Slowest relaxation of a stirred mixture of 4 species

N particles react by
A + B ⇌ 2C, k = 3 forward, 1 back
A + C ⇌ B + D, k = 2 forward, 18 back
A + C ⇌ 2C, k = 2 forward, 2 back
A + D ⇌ 2D, k = 2 forward, 6 back
2B ⇌ B + D, k = 3 forward, 3 back
at rates k·nn′/N, or k·n(n − 1)/N for like reactants. Bound the master equation's least nonzero decay rate Δ, over all compositions, as N → ∞.

All bounds are rounded outwards (lower ones down, upper ones up). The percentage width comes from the printed bounds.

Write dp/dt = −Hp/N. Detailed balance holds at A:B:C:D = 3:1:3:1, so H is similar to a sum of positive terms hᵢⱼ, one for each pair of particles. Two particles: H = [[3,0,0,0,−2], [0,4,0,−18,−4], [0,0,6,−3,0], [0,−2,−6,21,0], [−3,−2,0,0,6]] on AB,AC,BB,BD,CC; H = [[2,−12], [−2,12]] on AD,DD; and H = 0 on any other pair. So a pair term has norm at most 23.863.

Upper bounds. The fractions obey a′ = −3ab − 4ac − 2ad + 18bd + 3c² + 6d², b′ = −3ab + 2ac − 3b² − 15bd + c², c′ = 6ab + 18bd − 4c², d′ = 2ac + 2ad + 3b² − 21bd − 6d². Near an equilibrium, linear observables are eigenfunctions up to an error of order 1/√N, so each nonzero eigenvalue x of the linearized dynamics is at least Δ. Among the species present, its matrix is minus the Jacobian. For absent species it is instead minus the rate matrix of one such particle in that background, which counts as lost when a reaction leaves two of them. For example, by composition A:B:C:D,
1:0:0:0 has [[0,0,0,0], [0,3,0,0], [0,0,4,0], [0,0,0,2]], x(x − 2)(x − 3)(x − 4) = 0, so Δ ≤ 2.
3:0:0:1 has [[1,0,0,−3], [0,15,−3,0], [0,−9,6,0], [−1,0,0,3]]/2, x(x − 2)(4x² − 42x + 63) = 0, so Δ ≤ (21 − 3√21)/4 ≤ 1.814.
3:1:3:1 has [[17,−9,−6,−24], [−3,30,−12,15], [−6,−36,24,−18], [−8,15,−6,27]]/8, x(64x³ − 784x² + 2535x − 1872) = 0, so Δ ≤ 1.051.

Lower bounds. H² sums products of pair terms that coincide (≥ 0), share one particle (T) or are disjoint (R ≥ 0). If T + tR ≥ κH for n particles and some fixed t, averaging over the n-subsets of N particles gives T + tR(n − 3)/(N − 3) ≥ κH(N − 2)/(n − 2). For large N the left side is at most H², so Δ ≥ κ/(n − 2). For n = 3, κ is the least generalized eigenvalue away from the zero mode. On the classes of connected states on which H acts:
the 16 states connected to AAB: κ = −9.543
AAD,ADD,DDD: H = [[4,−12,0], [−4,16,−36], [0,−4,36]], T = [[8,−72,432], [−24,224,−1368], [16,−152,936]], κ² − 28κ + 4 = 0, κ = 14 − 8√3
That proves nothing.
For n = 4, t = 1, κ is the least generalized eigenvalue away from the zero mode. On the classes of connected states on which H acts:
the 30 states connected to AAAB: κ = −8.390
AAAD,AADD,ADDD,DDDD: H = [[6,−12,0,0], [−6,20,−36,0], [0,−8,42,−72], [0,0,−6,72]], T + R = [[24,−144,432,0], [−72,480,−1728,2592], [48,−384,1896,−7200], [0,48,−600,4608]], (κ − 28)(κ² − 70κ + 24) = 0, κ = 35 − √1201
That proves nothing.

Lower bounds on Δ as n grows. Knabe's version uses only the n-particle gap ε and the pair term's norm, and the other columns are κ/(n − 2):
n | largest matrix | gap ε of H ≥ | Knabe (ε − 23.863)/(n − 2) | t = 0 | t = 1 | t = 100 | seconds
3 | 16 | 0.9132 | none | fails (≈ −9.5) | fails (≈ −9.5) | fails (≈ −9.5) | 0.02
4 | 30 | 1.939 | none | fails (≈ −4.6) | fails (≈ −4.2) | fails (≈ −3.2) | 0.02
5 | 50 | 2.915 | none | fails (≈ −2.9) | fails (≈ −2.4) | 0.272 | 0.03
7 | 112 | 4.684 | none | fails (≈ −1.5) | fails (≈ −0.90) | 0.670 | 0.05
10 | 275 | 7.342 | none | fails (≈ −0.65) | fails (≈ −0.15) | 0.987 | 0.3

So 0.987 ≤ Δ ≤ 1.051, a width of 6.1% of the upper bound. A worst state (uncertified) at n = 10, t = 100 has mean composition 37:14:33:16%, against 37.5:12.5:37.5:12.5% for the best equilibrium above.